Building Bazley's bound for ¹Σ⁺, ³Σ⁺ and ³Π in LiHeH₂⁵⁺ (line with spacings R, 2R and R, R = 1.25 bohr)

Two electrons move in the continuum around fixed nuclei: Li, H(1), H(2) and He lie on a line in that order, with spacings R, 2R and R, where R = 1.25. In atomic units Ĥ = h₁ + h₂ + 1/r₁₂, with h = −∇²/2 − 3/r_Li − 1/r_H(1) − 1/r_H(2) − 2/r_He. Energies omit the nuclear repulsion, 2/1.25 + 3/1.25 + 1/2.5 + 2/3.75 + 3/3.75 + 6/5 ≈ 6.933. The point group is C∞v, of whose rotations about the z axis only multiples of 45° are used to sort the states. In each of the sectors ¹Σ⁺ (totally symmetric), ³Σ⁺ and ³Π (transforming like x), the levels are E₀ ≤ E₁ ≤ …, with each multiplet counted once. Which configurations carry the lower bound on E₀?

Bounds are rounded outwards (lower ones down, upper ones up). Gaps and percentages come from the printed numbers.

The states of h below −1.45 are counted by the eigenvalues above 1 of its Birman–Schwinger kernel. Expanding that in 1540 Sturmians, with a bound on the rest, shows that eigenvalue number 17 is at most 0.973, so there are only 16: 8×σ + 3×π + δ. Gaussian orbitals |i⟩ approximate those, and π + 4×σ more, marked °, allow for correlation. Bounds on their residuals prove h ≥ Σ eᵢ|i⟩⟨i| − 1.45(1 − P), where P projects on all 22. These are the main ones used below, with their radius about the centre of charge, their mean inverse distance from each kind of centre (which shows where they sit) and their e:

orbital | √⟨r²⟩ | ⟨1/r_Li⟩ | ⟨1/r_H(1)⟩ | ⟨1/r_H(2)⟩ | ⟨1/r_He⟩ | e
1σ | 2.17 | 2.98 | 0.84 | 0.27 | 0.20 | −5.990
2σ | 2.73 | 0.21 | 0.29 | 0.98 | 1.87 | −3.754
3σ | 1.51 | 0.86 | 1.40 | 0.42 | 0.30 | −3.176
4σ | 2.13 | 0.36 | 0.51 | 1.07 | 0.83 | −2.524
1π | 2.3 | 0.80 | 0.68 | 0.29 | 0.22 | −2.425
5σ | 3.1 | 0.80 | 0.49 | 0.25 | 0.20 | −2.141
2π | 2.7 | 0.30 | 0.36 | 0.59 | 0.53 | −1.972
6σ | 3.1 | 0.35 | 0.39 | 0.61 | 0.48 | −1.726
3π | 2.9 | 0.41 | 0.43 | 0.41 | 0.42 | −1.634
8σ | 3.4 | 0.36 | 0.41 | 0.41 | 0.53 | −1.500
4π° | 2.7 | 1.28 | 0.65 | 0.26 | 0.20 | −1.203
10σ° | 2.9 | 1.35 | 0.54 | 0.66 | 0.60 | −0.850
11σ° | 2.6 | 0.95 | 1.18 | 0.69 | 0.57 | −0.542
12σ° | 2.3 | 2.20 | 0.84 | 0.34 | 0.26 | −0.266

Without repulsion a configuration has its bare energy, the sum of its e. A state with an electron outside P is only known to lie above −5.990 − 1.45 = −7.440, a ceiling on every bound from these orbitals. Bazley's projection restores part of the repulsion: by Cauchy–Schwarz, 1/r₁₂ is at least the operator that is (Q r₁₂ Q)⁻¹ on a set Q of configurations and 0 elsewhere, so that replacement lowers every level. A bound is set either by an eigenvalue of the matrix inside Q or by something left outside. Q starts from the lowest configuration. Each later step adds the lowest one outside if that holds the bound down, and otherwise the one that gains most at that step. The first few give a certificate: with their bare energies D on a diagonal and a rounded matrix M ≥ Q r₁₂ Q, completing squares in D + M⁻¹ − x leaves as many negative ones as there are eigenvalues below x. That is done with the exact M⁻¹ and shown rounded, without terms under 0.0005, and rounding M and x can leave it a little below the table's row for the same configurations. The conclusions use each table's last row, and not these short certificates.

¹Σ⁺ has 12·13/2 (σ⊗σ) + 4·5/2 (π⊗π) + 1·2/2 (δ⊗δ) = 89 configurations. From above, 256 correlated Gaussians give −10.2738, which leaves 1.7062 to recover from bare (1σ)².

added to Q | its bare energy | bound set by | E₀ ≥ | recovered
(1σ)² | −5.990 − 5.990 = −11.980 | Q's matrix | −10.622 | 79.6%
1σ 5σ | −5.990 − 2.141 = −8.131 | Q's matrix | −10.596 | 81.1%
1σ 3σ | −5.990 − 3.176 = −9.166 | Q's matrix | −10.577 | 82.2%
1σ 10σ° | −5.990 − 0.850 = −6.840 | Q's matrix | −10.560 | 83.2%
1σ 12σ° | −5.990 − 0.266 = −6.256 | Q's matrix | −10.536 | 84.6%
1σ 11σ° | −5.990 − 0.542 = −6.532 | Q's matrix | −10.521 | 85.5%
1σ 8σ | −5.990 − 1.500 = −7.490 | Q's matrix | −10.513 | 86.0%
all 89 |  | Q's matrix | −10.427 | 91.0%

For the first three, with x = −10.58:

rows of M | rows of M⁻¹, to four decimals | diagonal of D + M⁻¹ − x
0.737  −0.177  −0.156 | 1.4153  0.1291  0.1298 | 0.0153
−0.177  1.850  0.090 | 0.1291  0.5538  −0.0184 | 3.0028
−0.156  0.090  1.611 | 0.1298  −0.0184  0.6343 | 2.0483

The quadratic form is about 3.003(v₂ + 0.043v₁ − 0.006v₃)² + 2.048(v₃ + 0.064v₁)² + 0.0015v₁². Outside Q nothing is below 1σ 2σ at −9.744, so E₀ ≥ −10.58, against the table's −10.577.

³Σ⁺ has 12·11/2 (σ⊗σ) + 4·3/2 (π⊗π) = 72 configurations. From above, 256 correlated Gaussians give −9.5251, which leaves 0.2189 to recover from bare 1σ 2σ.

added to Q | its bare energy | bound set by | E₀ ≥ | recovered
1σ 2σ | −5.990 − 3.754 = −9.744 | Q's matrix | −9.534 | 95.9%
1σ 4σ | −5.990 − 2.524 = −8.514 | Q's matrix | −9.532 | 96.8%
2σ 3σ | −3.754 − 3.176 = −6.930 | Q's matrix | −9.531 | 97.3%
1σ 3σ | −5.990 − 3.176 = −9.166 | Q's matrix | −9.531 | 97.3%
1σ 6σ | −5.990 − 1.726 = −7.716 | Q's matrix | −9.531 | 97.3%
2σ 5σ | −3.754 − 2.141 = −5.895 | Q's matrix | −9.530 | 97.8%
2σ 10σ° | −3.754 − 0.850 = −4.604 | Q's matrix | −9.530 | 97.8%
all 72 |  | Q's matrix | −9.530 | 97.8%

For the first three, with x = −9.532:

rows of M | rows of M⁻¹, to four decimals | diagonal of D + M⁻¹ − x
4.76  −0.46  −0.23 | 0.2133  0.0270  0.0133 | 0.0013
−0.46  3.64  0.00 | 0.0270  0.2781  0.0017 | 1.2961
−0.23  0.00  3.68 | 0.0133  0.0017  0.2726 | 2.8746

The quadratic form is about 2.875(v₃ + 0.005v₁ + 0.001v₂)² + 1.296(v₂ + 0.021v₁)² + 0.0007v₁². Outside Q nothing is below 1σ 3σ at −9.166, so E₀ ≥ −9.532, against the table's −9.531.

³Π has 12·4 (σ⊗π) + 4·1 (π⊗δ) = 52 configurations. From above, 256 correlated Gaussians give −7.7931, which leaves 0.6219 to recover from bare 1σ 1π.

added to Q | its bare energy | bound set by | E₀ ≥ | recovered
1σ 1π | −5.990 − 2.425 = −8.415 | 1σ 2π | −7.962 | 72.8%
1σ 2π | −5.990 − 1.972 = −7.962 | Q's matrix | −7.833 | 93.6%
1σ 4π° | −5.990 − 1.203 = −7.193 | Q's matrix | −7.821 | 95.5%
1π 5σ | −2.425 − 2.141 = −4.566 | Q's matrix | −7.818 | 96.0%
5σ 4π° | −2.141 − 1.203 = −3.344 | Q's matrix | −7.816 | 96.3%
1π 10σ° | −2.425 − 0.850 = −3.275 | Q's matrix | −7.815 | 96.5%
3σ 2π | −3.176 − 1.972 = −5.148 | Q's matrix | −7.815 | 96.5%
all 52 |  | Q's matrix | −7.808 | 97.6%

For the first three, with x = −7.822:

rows of M | rows of M⁻¹, to four decimals | diagonal of D + M⁻¹ − x
1.681  −0.370  −0.383 | 0.6471  0.0642  0.1673 | 0.0541
−0.370  4.022  −0.113 | 0.0642  0.2555  0.0351 | 0.1155
−0.383  −0.113  1.525 | 0.1673  0.0351  0.7003 | 1.3293

The quadratic form is about 1.329(v₃ + 0.126v₁ + 0.026v₂)² + 0.115(v₂ + 0.522v₁)² + 0.0019v₁². Outside Q nothing is below 1σ 3π at −7.624, so E₀ ≥ −7.822, against the table's −7.821.

Taking out of the full Q every configuration with an orbital of one symmetry lowers the bounds by:

orbitals | ¹Σ⁺ | ³Σ⁺ | ³Π
σ | 1.553 (to bare (1σ)²) | 0.214 (to bare 1σ 2σ) | 0.607 (to bare 1σ 1π)
π | 0.028 | under 0.001 | 0.607 (to bare 1σ 1π)
δ | under 0.001 | unused | 0.002

The full bounds took 22 s. In the vector that attains each (uncertified), the slack comes from the projected repulsion and from replacing h by e. Those two parts reach from the unrounded bound up to that vector's own true energy, and so need not add up to the gap to the Gaussians' upper bound. That gap is also given relative to the ionization energy (the ion's ground energy, from a separate trial function, less this level's upper bound: −5.986 + 10.273 = 4.287 for ¹Σ⁺, −5.986 + 9.525 = 3.539 for ³Σ⁺, −5.986 + 7.793 = 1.807 for ³Π).

sector | leading weights | true − projected repulsion | ⟨h₁ + h₂⟩ − bare | gap
¹Σ⁺ | (1σ)² 0.978, 1σ 3σ 0.0091, 1σ 5σ 0.0055 | 1.6278 − 1.4698 = 0.1580 | 0.0166 | 0.1532 (3.6%)
³Σ⁺ | 1σ 2σ 0.999, 1σ 3σ 0.00061, 1σ 4σ 0.00036 | 0.2137 − 0.2136 = 0.0001 | 0.0043 | 0.0049 (0.14%)
³Π | 1σ 1π 0.713, 1σ 2π 0.275, 1σ 4π° 0.0099 | 0.4804 − 0.4676 = 0.0128 | 0.0167 | 0.0149 (0.82%)